The one-dimensional soft-Coulomb model of [Li–He]⁺

Four electrons on a continuous line repel by w(r) = 1/√(r² + 0.5625), in atomic units. Fixed nuclei of charges 3 and 2 at x = −1.25 and 1.25 attract each with v(x) = −3/√((x + 1.25)² + 0.5625) − 2/√((x − 1.25)² + 0.5625). E is the lowest singlet, and E′ the lowest triplet. Nuclear repulsion is not included.

Bounds, including those on v and orbital energies, are rounded outwards (lower ones down, upper ones up). Gaps come from the printed numbers.

Cutting the line at ±12 with Neumann conditions can only lower E, and v ≥ −0.430 outside. With one, two, three or four electrons out there, their repulsion dropped and the rest bounded as below, the energy is at least −8.898 − 0.430 = −9.328, −6.828 − 2 × 0.430 = −7.688, −3.863 − 3 × 0.430 = −5.153 or −4 × 0.430 = −1.720. So a lower bound for |x| < 12 holds on the whole line, up to −9.328.

At the nuclei, v(−1.25) = −4 − 2/√6.8125 = −4.766 and v(1.25) = −3/√6.8125 − 8/3 = −3.816. Inside the cuts, orbitals 1 to 5 have energies of at least −3.863, −3.124, −2.302, −1.649, −1.211. Dropping w gives E ≥ −2 × 3.863 − 2 × 3.124 = −13.974.

A preliminary trial state gives E ≤ −10.16. Bazley's inequality w ≥ P[P(w + c)⁻¹P]⁻¹P − c holds for any projection P and shift c > 0. If P keeps the orbital products with energy under the cutoff −10.16 + 6c, all others stay at or above −10.16, and a finite matrix gives the bound. Projected singly, the pairs in the orbitals (1,1,2,2), even or odd under exchange, would trade means for harmonic means:
pair | number | ⟨w⟩ | 1/⟨1/(w + 0.1)⟩ − 0.1
(1,1) even | 1 | 0.970 | 0.872
(1,2) odd | 3 | 0.599 − 0.099 ≈ 0.500 | 0.451
(1,2) even | 1 | 0.599 + 0.099 ≈ 0.698 | 0.568
(2,2) even | 1 | 0.842 | 0.673
First order is about −13.974 + 0.970 + 3 × 0.500 + 0.698 + 0.842 ≈ −9.964. The cutoff −9.56 keeps 79 singlets and gives −10.206. The best trial state's main configurations in the first eight orbitals have these uncertified weights.
orbitals | energy | in that matrix's lowest state | in the best trial state
(1,1,2,2) | −2 × 3.863 − 2 × 3.124 = −13.974 | 0.8650 | 0.8602
(1,1,2,4) | −2 × 3.863 − 3.124 − 1.649 = −12.499 | 0.0549 | 0.0570
(1,2,2,3) | −3.863 − 2 × 3.124 − 2.302 = −12.413 | 0.0392 | 0.0388
(1,1,2,3) | −2 × 3.863 − 3.124 − 2.302 = −13.152 | 0.0322 | 0.0321
(1,2,2,4) | −3.863 − 2 × 3.124 − 1.649 = −11.760 | 0.0021 | 0.0026
(1,1,2,5) | −2 × 3.863 − 3.124 − 1.211 = −12.061 | 0.0018 | 0.0019
(1,1,3,3) | −2 × 3.863 − 2 × 2.302 = −12.330 | 0.0016 | 0.0019
all others | – | 0.0032 | 0.0055

Rayleigh–Ritz with walls at ±12 gives upper bounds, and gaps are relative to w's effect, 3.80.
c | cutoff | Neumann states | lower | upper | gap | time
0.1 | −9.56 | 79 | −10.206 | −10.166 | 1.1% | 0.10 s
0.3 | −8.36 | 226 | −10.188 | −10.170 | 0.47% | 0.20 s
0.7 | −5.96 | 1142 | −10.1776 | −10.1726 | 0.13% | 1.1 s
So −10.1776 ≤ E ≤ −10.1726. Removing electrons in turn (the least spin is lowest, by Lieb–Mattis) leaves [Li–He]²⁺ in [−8.8950, −8.8922], costing 1.2776 to 1.2854, then [Li–He]³⁺ in [−6.82706, −6.82703], costing 2.06514 to 2.06797, then [Li–He]⁴⁺ in [−3.86243, −3.86241], costing 2.96460 to 2.96465.

The same method encloses the other state.
state | bound without w (inside the cuts) | main orbitals and weight | lower | upper | minus E
lowest triplet | −13.152 | (1,1,2,3), 76% | −9.5741 | −9.5655 | [0.5985, 0.6121]

Moving the two nuclei gives:
distance | nuclear repulsion | that plus E | E′ − E
1.5 | 6w(1.5) = 3.5777 | [−7.520, −7.509] | [0.558, 0.589]
2 | 6w(2) = 2.8090 | [−7.7875, −7.7781] | [0.5931, 0.6215]
2.5 | 6w(2.5) = 2.29878 | [−7.8789, −7.8738] | [0.5985, 0.6121]
3 | 6w(3) = 1.9403 | [−7.9111, −7.9026] | [0.5658, 0.5914]
4 | 6w(4) = 1.4743 | [−7.923, −7.905] | [0.521, 0.558]